Slowest relaxation of a stirred mixture of 3 species

N particles react by
2A ⇌ A + B, k = 2 forward, 2 back
A + C ⇌ 2C, k = 1 forward, 2 back
2B ⇌ 2C, k = 2 forward, 8 back
at rates k·nn′/N, or k·n(n − 1)/N for like reactants. Bound the master equation's least nonzero decay rate Δ, over all compositions, as N → ∞.

All bounds are rounded outwards (lower ones down, upper ones up). The percentage width comes from the printed bounds.

Write dp/dt = −Hp/N. Detailed balance holds at A:B:C = 2:2:1, so H is similar to a sum of positive terms hᵢⱼ, one for each pair of particles. Two particles: H = [[4,−2], [−4,2]] on AA,AB; H = [[1,0,−4], [0,4,−16], [−1,−4,20]] on AC,BB,CC; and H = 0 on any other pair. So a pair term has norm at most 23.466.

Upper bounds. The fractions obey a′ = −2a² + 2ab − ac + 2c², b′ = 2a² − 2ab − 4b² + 16c², c′ = ac + 4b² − 18c². Near an equilibrium, linear observables are eigenfunctions up to an error of order 1/√N, so each nonzero eigenvalue x of the linearized dynamics is at least Δ. Its matrix is minus the Jacobian. For example, by composition A:B:C,
2:2:1 has [[5,−4,−2], [−4,20,−32], [−1,−16,34]]/5, x(5x² − 59x + 84) = 0, so Δ ≤ (59 − √1801)/10 ≤ 1.6562.

Lower bounds. H² sums products of pair terms that coincide (≥ 0), share one particle (T) or are disjoint (R ≥ 0). If T + tR ≥ κH for n particles and some fixed t, averaging over the n-subsets of N particles gives T + tR(n − 3)/(N − 3) ≥ κH(N − 2)/(n − 2). For large N the left side is at most H², so Δ ≥ κ/(n − 2). For n = 3, κ is the least generalized eigenvalue away from the zero mode. On the class of connected states on which H acts:
AAA,AAB,AAC,ABB,ABC,ACC,BBB,BBC,BCC,CCC: H = [[12,−4,0,0,0,0,0,0,0,0], [−12,8,0,−4,0,0,0,0,0,0], [0,0,6,0,−2,−4,0,0,0,0], [0,−4,0,8,0,−16,0,0,0,0], [0,0,−4,0,3,0,0,0,−4,0], [0,0,−2,−4,0,22,0,0,0,−12], [0,0,0,0,0,0,12,0,−16,0], [0,0,0,0,0,0,0,4,0,−48], [0,0,0,0,−1,0,−12,0,20,0], [0,0,0,0,0,−2,0,−4,0,60]], T = [[120,−56,0,16,0,0,0,0,0,0], [−168,80,0,−40,0,64,0,0,0,0], [0,0,18,0,−6,−28,0,0,8,48], [48,−40,0,40,0,−96,0,0,0,192], [0,0,−12,0,4,16,0,0,−8,0], [0,16,−14,−24,4,102,0,32,0,−732], [0,0,0,0,0,0,96,0,−128,0], [0,0,0,0,0,64,0,128,0,−1920], [0,0,4,0,−2,0,−96,0,128,0], [0,0,4,8,0,−122,0,−160,0,2412]], (κ − 8)(κ⁸ − 54κ⁷ + 515κ⁶ + 2080κ⁵ − 28902κ⁴ + 7720κ³ + 234648κ² − 122176κ − 63488) = 0, κ = −6.432
That proves nothing.

Lower bounds on Δ as n grows. Knabe's version uses only the n-particle gap ε and the pair term's norm, and the other columns are κ/(n − 2):
n | largest matrix | gap ε of H ≥ | Knabe (ε − 23.466)/(n − 2) | t = 0 | t = 1 | t = 100 | seconds
3 | 10 | 0.4615 | none | fails (≈ −6.4) | fails (≈ −6.4) | fails (≈ −6.4) | 0.01
4 | 15 | 1.448 | none | fails (≈ −2.7) | fails (≈ −2.3) | fails (≈ −1.5) | 0.01
5 | 21 | 2.879 | none | fails (≈ −1.7) | fails (≈ −1.1) | 1.42 | 0.01
7 | 36 | 6.489 | none | fails (≈ −0.76) | 0.0155 | 1.600 | 0.02
10 | 66 | 11.65 | none | fails (≈ −0.17) | 0.703 | 1.631 | 0.03
15 | 136 | 20.31 | none | 0.234 | 1.08 | 1.642 | 0.09
25 | 351 | 37.13 | 0.594 | 0.509 | 1.33 | 1.6491 | 0.8

So 1.6491 ≤ Δ ≤ 1.6562, a width of 0.43% of the upper bound. A worst state (uncertified) at n = 25, t = 100 has mean composition 41:39:20%, against 40:40:20% for the best equilibrium above.